Magnetization steps of spins 1 on a sawtooth ring of 3 triangles

All 6 sites have spin s = 1. H = Σ J Sᵢ·Sⱼ over 9 bonds:
J = 3 on 1–2, 1–6, 2–3, 3–4, 4–5, 5–6
J = 1 on 1–3, 1–5, 3–5
Bound the lowest energy E(S) of each total spin. With M the total Sᶻ, which M are provably the ground state's in H − hM?

Bounds on E(S) are rounded outwards (lower ones down, upper ones up). Gaps, steps and percentages come from the printed numbers.

The polarized state has E(6) = 6×3 + 3×1 = 21. A magnon Σ uᵢS⁻ᵢ lowers this by ε if εuᵢ = Σⱼ J sⱼ(uᵢ − uⱼ). Here Σⱼ J sⱼ is 8 on {1,3,5} and 6 on {2,4,6}, which leads to ε(ε − 12)(ε² − 15ε + 45)² = 0. The largest ε is 12. With each spin split into 2s spins 1/2, magnons are bosons whose hard cores and SᶻSᶻ repulsion (J > 0) only raise the energy, so E(6 − k) ≥ 21 − 12k, and ε is the saturation field. A mode with this ε has u = 1 on {1,3,5} and −1 on {2,4,6}.

For S = 2, split H − 6M into solvable pieces, whose minima add up to a lower bound. S(A) sums the spins on the sites A, and a ⊗ b → c gives the sizes of two spins and of their sum. M′ is a piece's own M:
  1.5 S₁·S₂ − 1.5M′ is least at 1 ⊗ 1 → 0: 1.5×(−2) − 1.5×0 = −3; likewise S₁·S₆, S₂·S₃, S₃·S₄, S₄·S₅ and S₅·S₆
  0.5 S₁·S(2,6) − M′ is least at 1 ⊗ 2 → 1: 0.5×(−3) − 1×1 = −2.5; likewise S₃·S(2,4) and S₅·S(4,6)
  0.5 S(1,2,3)² − M′ is least at spin 0: 0.5×0 − 1×0 = 0; likewise S(1,5,6)² and S(3,4,5)²
Bonds in several pieces get their full J: 1.5 + 1 + 0.5 = 3 on 1–2 (and bonds equivalent by symmetry). The pieces' fields total 2×1.5 + 3×1 = 6 on every site. Subtract the squares' s(s+1) terms, 9. The sum is −6×3 − 3×2.5 − 9 = −34.5, so at M = S, E(S) ≥ −34.5 + 6S.

A moment bound minimizes ⟨H⟩ requiring only ⟨O†O⟩ ≥ 0 for spin polynomials O of a given degree (at degree 3, scalars and vectors on connected sites), and that S² acts as S(S+1) in the moments used. From degree 2 it also uses two facts about a sector's lowest state: ⟨[H, Sᵢ·Sⱼ×Sₖ]⟩ = 0, and ⟨[O, [H, O]]⟩ ≥ 0 for O = Σ c Sᵢ·Sⱼ. At S = 2 the sizes are 4 (<0.1 s), 30 (<0.1 s) and 100 (<0.1 s) moments. Certified bounds on E(S), with the pieces retuned for each S:
S | multiplets | magnons ≥ | pieces ≥ | degree 1 ≥ | degree 2 ≥ | degree 3 ≥ | trial ≤
5 | 5 | 9.000 | 8.000 | −0.001 | 8.365 | 8.999 | 9.000
4 | 15 | −3.000 | −4.667 | −10.001 | −2.240 | −1.761 | −1.749
3 | 29 | −15.000 | −15.000 | −18.001 | −10.781 | −10.306 | −10.184
2 | 40 | −27.000 | −22.500 | −24.001 | −17.221 | −16.926 | −16.865
1 | 36 | −39.000 | −27.000 | −28.001 | −21.519 | −21.237 | −21.174
0 | 15 | −51.000 | −27.000 | −30.001 | −23.537 | −23.372 | −23.370

Relative to the spectrum's width, about 21 + 23.37 = 44.37, the worst gaps to the trial energies are 62% for magnons (at S = 0), 13% for pieces (at S = 1), 20% for degree 1 (at S = 5), 1.4% for degree 2 (at S = 5) and 0.27% for degree 3 (at S = 3).

M = S is lowest wherever its trial energy − hS is below the lower bound − hS′ of every other spin S′. That proves these steps below saturation:
  M = 0 between h = 0 and −21.237 + 23.37 = 2.133
  M = 1 between h = −21.174 + 23.372 = 2.198 and −16.926 + 21.174 = 4.248
  M = 2 between h = −16.865 + 21.237 = 4.372 and −10.306 + 16.865 = 6.559
  M = 3 between h = −10.184 + 16.926 = 6.742 and −1.761 + 10.184 = 8.423
  M = 4 between h = −1.749 + 10.306 = 8.557 and 9 + 1.749 = 10.749
  M = 5 between h = 9 + 1.761 = 10.761 and 21 − 9 = 12
The widest of these, at 2/3 of the full M, spans 18% of the saturation field.